Certifying the spin gap of p-quaterphenyl in the Hubbard model

The molecule is C₂₄H₁₈, with the SMILES c1ccc(-c2ccc(-c3ccc(-c4ccccc4)cc3)cc2)cc1. Its 24 carbons, numbered in that order, have one π orbital each, and the 27 bonds are 1–2–…–18, 19–20, 21–22, 23–24, 1–24, 4–23, 5–22, 8–21, 9–20, 12–19 and 13–18. The Hamiltonian is H = −Σ tᵢⱼhᵢⱼ + U Σ nᵢ↑nᵢ↓, where hᵢⱼ = Σσ (c†ᵢσ cⱼσ + h.c.) hops along a bond. The hopping tᵢⱼ is 0.9 on 4–5, 8–9 and 12–13, and 1 on the other bonds, with U = 1.5.

For 24 π electrons in this finite lattice model, E(M) is the lowest energy with Sᶻ = M, that is, with total spin at least M. Is the ground state a singlet, and by what margin?

Bounds are rounded outwards (lower ones down, upper ones up). Gaps and percentages come from the rounded numbers.

The Hückel levels are ±2.3279, ±2.2183, ±2.0431, ±1.8308, ±1.4743, ±1.1630, ±1 (four times), ±0.8411 and ±0.5744, so 24 free electrons close a shell below a gap of 1.1488. Atoms 1, 3, 5, 7, 9, 11, 13, 15, 17, 19, 21 and 23 form one sublattice, against 12 in the other, so Lieb's theorem gives S = 0, but not the size of the gap.

Free electrons have −32.95 at M = 0 and −31.80 at M = 1. With the interaction, matrix-product states of bond dimension 200 give E(0) ≤ −24.822 and E(1) ≤ −23.798.

The trial states suggest Δ = E(1) − E(0) ≈ 1.024, but a positive lower bound on Δ needs a lower bound on E(1) above −24.822. We minimize ⟨H⟩ over moments for which ⟨A†B⟩ is a positive semidefinite matrix, and verify the dual solution in interval arithmetic. The sector enters as ⟨A†Z⟩ = 0 for Z = Σnᵢ − 24 and, for M = 1, the total Sᶻ − 1. Moments are averaged over particle–hole conjugation and the 32 permutations of the atoms that preserve H. Rung 0 draws A and B from 1, cᵢσ, nᵢ, nᵢ↑nᵢ↓, cᵢ↑cᵢ↓ and the spins Sᵢ, and each later rung adds a family, all together with adjoints, spin-rotated images and i ↔ j.

rung | added | moments | seconds | E(0) ≥ | E(1) ≥ | Δ ≥ | Δ ≤
0 | – | 326 and 564 | 0.8 | −32.946 | −31.798 | −6.976 | 9.148
1 | nᵢ↓cᵢ↑ on the 24 atoms | 424 and 762 | 1.3 | −25.352 | −24.768 | 0.054 | 1.554
2 | Sᶻᵢcⱼ↑ + S⁻ᵢcⱼ↓ on the 27 bonds | 781 and 1500 | 5.8 | −25.063 | −24.266 | 0.556 | 1.265
3 | Sᶻᵢcₖ↑ + S⁻ᵢcₖ↓ on the 36 pairs i, k two bonds apart | 1555 and 3082 | 32 | −24.984 | −24.182 | 0.640 | 1.186
4 | c†ᵢσ cⱼσ′ and cᵢσ cⱼσ′ on the 27 bonds | 2018 and 4117 | 60 | −24.977 | −24.170 | 0.652 | 1.179

Rung 1 is the first to prove Δ > 0, and the last bracket is 51% as wide as the expected gap. So the ground state is a singlet, and these bounds put every other spin at least 0.652 higher. The differences of each rung's two lower bounds, 0.584, 0.797, 0.802 and 0.807 from rung 1 on, are only estimates. At rung 2, a rotation-invariant mixture with only ⟨S²⟩ ≥ 2 has 781 moments and gives E(1) ≥ −25.063, a loss of 0.797.

Some uncertified moments at rung 4, beside the symmetry-averaged trial states', are:

moment | M = 0, optimum | M = 0, trial | M = 1, optimum | M = 1, trial
⟨Sᶻ₁⟩ | 0.000 | 0.000 | 0.059 | 0.058
⟨Sᶻ₂⟩ | 0.000 | 0.000 | 0.008 | −0.008
⟨Sᶻ₃⟩ | 0.000 | 0.000 | 0.046 | 0.044
⟨Sᶻ₄⟩ | 0.000 | 0.000 | 0.028 | 0.017
⟨Sᶻ₅⟩ | 0.000 | 0.000 | 0.081 | 0.117
⟨Sᶻ₆⟩ | 0.000 | 0.000 | 0.032 | 0.019
⟨Sᶻ₇⟩ | 0.000 | 0.000 | 0.045 | 0.054
⟨Sᶻ₈⟩ | 0.000 | 0.000 | 0.070 | 0.092
⟨h₁₂⟩ | 1.277 | 1.284 | 1.218 | 1.235
⟨h₂₃⟩ | 1.307 | 1.310 | 1.317 | 1.346
⟨h₃₄⟩ | 1.212 | 1.222 | 1.104 | 1.110
⟨h₄₅⟩ | 0.681 | 0.662 | 0.839 | 0.859
⟨h₅₆⟩ | 1.200 | 1.212 | 1.049 | 1.000
⟨h₆₇⟩ | 1.327 | 1.327 | 1.383 | 1.457
⟨h₇₈⟩ | 1.197 | 1.210 | 1.032 | 0.950
⟨h₈₉⟩ | 0.691 | 0.669 | 0.895 | 1.013

For other values of U the first rungs give these lower bounds on Δ.

U | E(0) ≤ | E(1) ≤ | difference | rung 1 | rung 2
1 | −27.333 | −26.253 | 1.080 | 0.518 | 0.805
2 | −22.513 | −21.555 | 0.958 | −0.404 | 0.286
4 | −15.354 | −14.755 | 0.599 | −1.837 | −0.724
8 | −8.581 | −8.330 | 0.251 | −2.327 | −1.142
16 | −4.441 | −4.323 | 0.118 | −1.554 | −0.750